A sum of squares for a compass model in a field on an infinite comb

Each site has a spin ½ with Pauli matrices X, Y, Z, and a string is a product of these. H is the sum of h over all shifts of the site numbers by multiples of 2. Enclose the ground-state energy per cell, e₀, for
  (a) h = 2X₁X₂ + 3Z₁Z₃ − Y₁ − 2Y₂
  (b) h = 2Z₁Z₂ + 4X₁X₃ − X₁ − X₂
  (c) h = 2Z₁Z₂ + 3X₁X₃ − Z₁ − Z₂

Bounds are rounded outwards (lower ones down, upper ones up). Unless stated otherwise, percentages come from the rounded numbers as printed.

(a) Giving each term its own lowest eigenvalue, e₀ ≥ −8. The aim is to write the energy as a constant plus squares A†A, whose means cannot be negative. H is unchanged by shifts. Average the ground state over them, and write ≃ between operators that then have equal means. In A†A, two strings with real coefficients leave a cross term only if they commute, and a relative factor i reverses that. Take
  A₁ = 8 + 10Z₁Z₃ + 2iX₁Z₂ + 3iZ₁X₃ + 3iZ₁Y₃X₄
    A₁†A₁ = 186 + 160Z₁Z₃ − 40Y₁Z₂Z₃ − 60Y₃ + 60X₃X₄ ≃ 186 + 160Z₁Z₃ − 40Y₁Z₂Z₃ − 60Y₁ + 60X₁X₂
  A₂ = 6 + 3X₁X₂ − 6Y₂ − 2iY₁X₂Z₃
    A₂†A₂ = 85 + 36X₁X₂ − 72Y₂ + 12Z₁Z₃ + 24Y₁Z₂Z₃
Let W = 3A₁†A₁ + 5A₂†A₂, and compare it with the energy term by term:
operator | coefficient in W | in 180h
X₁X₂ | 3·60 + 5·36 = 360 | 360
Z₁Z₃ | 3·160 + 5·12 = 540 | 540
Y₁ | 3·(−60) = −180 | −180
Y₂ | 5·(−72) = −360 | −360
Y₁Z₂Z₃ | 3·(−40) + 5·24 = 0 | 0
1 | 3·186 + 5·85 = 983 | 0
So 180h ≃ W − 983. As ⟨W⟩ ≥ 0, e₀ ≥ −983/180 ≥ −5.4612.

For an upper bound, start from the uniform mixture with Y₂ = 1, Z₁Z₃ = −1, repeated every two sites. With c = cos θ and s = sin θ, U = exp(iθG/2) has U†PU = cP + i·sPG if P anticommutes with G. Apply U, with all its repeats, for
  G = X₁Z₂, c₁ = 24/25, s₁ = −7/25
Only products of the fixed strings have nonzero means in the starting state, so ⟨X₁X₂⟩ = s₁ = −7/25, ⟨Z₁Z₃⟩ = −c₁² = −576/625, ⟨Y₁⟩ = 0, ⟨Y₂⟩ = c₁ = 24/25. This gives ⟨h⟩ = 2·(−7/25) + 3·(−576/625) − 2·(24/25) = −5.2448.

Hence −5.4612 ≤ e₀ ≤ −5.2448, a gap of 4.1% of the trial energy's depth below the spectrum's mean (at 0). A ring of 12 sites gives −5.337 (uncertified). Of the unrounded lower bound's slack in that ring, in shares rounded to add up, the squares in turn hold 80%, 20%.

(b) Term by term, e₀ ≥ −8. Average as before. Take
  A₁ = 6Z₃Z₄ + 3X₄ − 7iZ₃Y₄ + iY₁Z₂X₃
    A₁†A₁ = 95 − 84X₄ − 12Y₁Z₂Y₃Z₄ + 42Z₃Z₄ ≃ 95 − 84X₂ − 12Y₁Z₂Y₃Z₄ + 42Z₁Z₂
  A₂ = 8 + 7X₁X₃ + 2Z₃Z₄ − X₃ − iY₁Z₂X₃
    A₂†A₂ = 119 + 112X₁X₃ + 32Z₃Z₄ − 16X₃ − 14X₁ + 14Z₁Z₂ + 4Y₁Z₂Y₃Z₄ ≃ 119 + 112X₁X₃ + 46Z₁Z₂ − 30X₁ + 4Y₁Z₂Y₃Z₄
Let W = A₁†A₁ + 3A₂†A₂:
operator | in W | in 90h
Z₁Z₂ | 42 + 3·46 = 180 | 180
X₁X₃ | 3·112 = 336 | 360
X₁ | 3·(−30) = −90 | −90
X₂ | −84 | −90
Y₁Z₂Y₃Z₄ | −12 + 3·4 = 0 | 0
1 | 95 + 3·119 = 452 | 0
So 90h ≃ W − 452 + 24X₁X₃ − 6X₂. As ⟨W⟩ ≥ 0 and no string's mean exceeds 1 in size, e₀ ≥ (−452 − 24 − 6)/90 = −241/45 ≥ −5.3556.

For an upper bound, start from the uniform mixture with X₂ = 1, X₁X₃ = −1, repeated every two sites. Apply U, with all its repeats, for
  G = Z₁Y₂, c₁ = 40/41, s₁ = −9/41
Then ⟨Z₁Z₂⟩ = s₁ = −9/41, ⟨X₁X₃⟩ = −c₁² = −1600/1681, ⟨X₁⟩ = 0, ⟨X₂⟩ = c₁ = 40/41. This gives ⟨h⟩ = 2·(−9/41) + 4·(−1600/1681) − 40/41 = −8778/1681 ≤ −5.2218.

Hence −5.3556 ≤ e₀ ≤ −5.2218, a gap of 2.6% of the trial energy's depth below the spectrum's mean (at 0). A ring of 12 sites gives −5.227. The squares hold 30%, 58%, and the leftover terms 12%.

(c) Term by term, e₀ ≥ −7. Average as before. Take
  A₁ = 1 + Z₁Z₂ + X₃X₅ + iY₁Z₂X₃
    A₁†A₁ = 4 + 2Z₁Z₂ + 2X₃X₅ + 2Z₁Z₂X₃X₅ + 2X₁X₃ ≃ 4 + 2Z₁Z₂ + 4X₁X₃ + 2Z₁Z₂X₃X₅
  A₂ = Z₁Z₂ − 4X₃X₅ − 2iY₃X₅ + 3iY₃Z₄X₅ − 4X₁X₅
    A₂†A₂ = 46 − 8Z₁Z₂X₃X₅ − 16Z₃ + 24Z₃Z₄ + 32X₁X₃ − 12Z₄ ≃ 46 − 8Z₁Z₂X₃X₅ − 16Z₁ + 24Z₁Z₂ + 32X₁X₃ − 12Z₂
Let W = 4A₁†A₁ + A₂†A₂:
operator | in W | in 16h
Z₁Z₂ | 4·2 + 24 = 32 | 32
X₁X₃ | 4·4 + 32 = 48 | 48
Z₁ | −16 | −16
Z₂ | −12 | −16
Z₁Z₂X₃X₅ | 4·2 − 8 = 0 | 0
1 | 4·4 + 46 = 62 | 0
So 16h ≃ W − 62 − 4Z₂. Thus e₀ ≥ (−62 − 4)/16 = −33/8 = −4.125.

For an upper bound, take these blocks side by side (unnormalized, with Z = 1 on ↑), repeated every four sites:
  5|↑↑↑⟩ − 6|↑↓↑⟩ + 6|↓↑↑⟩ − 7|↓↓↑⟩ on sites 3, 5 and 6, with ⟨X₃⟩ = 72/73, ⟨Z₃⟩ = ⟨Z₅⟩ = ⟨Z₅Z₆⟩ = −12/73, ⟨X₅⟩ = −72/73, ⟨Z₆⟩ = 1, ⟨X₃X₅⟩ = −71/73
  |↑⟩ on site 4, with ⟨Z₄⟩ = 1
A term's mean is the product of its parts' means in the blocks. The terms of h and of its shift by 2 give e₀ ≤ [2·(−12/73) + 3·(−72/73)·(72/73) + 12/73 − 1 + 2·(−12/73) + 3·(−71/73) + 12/73 − 1]/2 ≤ −4.0824.

Hence −4.125 ≤ e₀ ≤ −4.0824, a gap of 1.0% of the trial energy's depth below the spectrum's mean (at 0). A ring of 12 sites gives −4.084. The squares hold 61%, 39%, and the leftover terms 0%.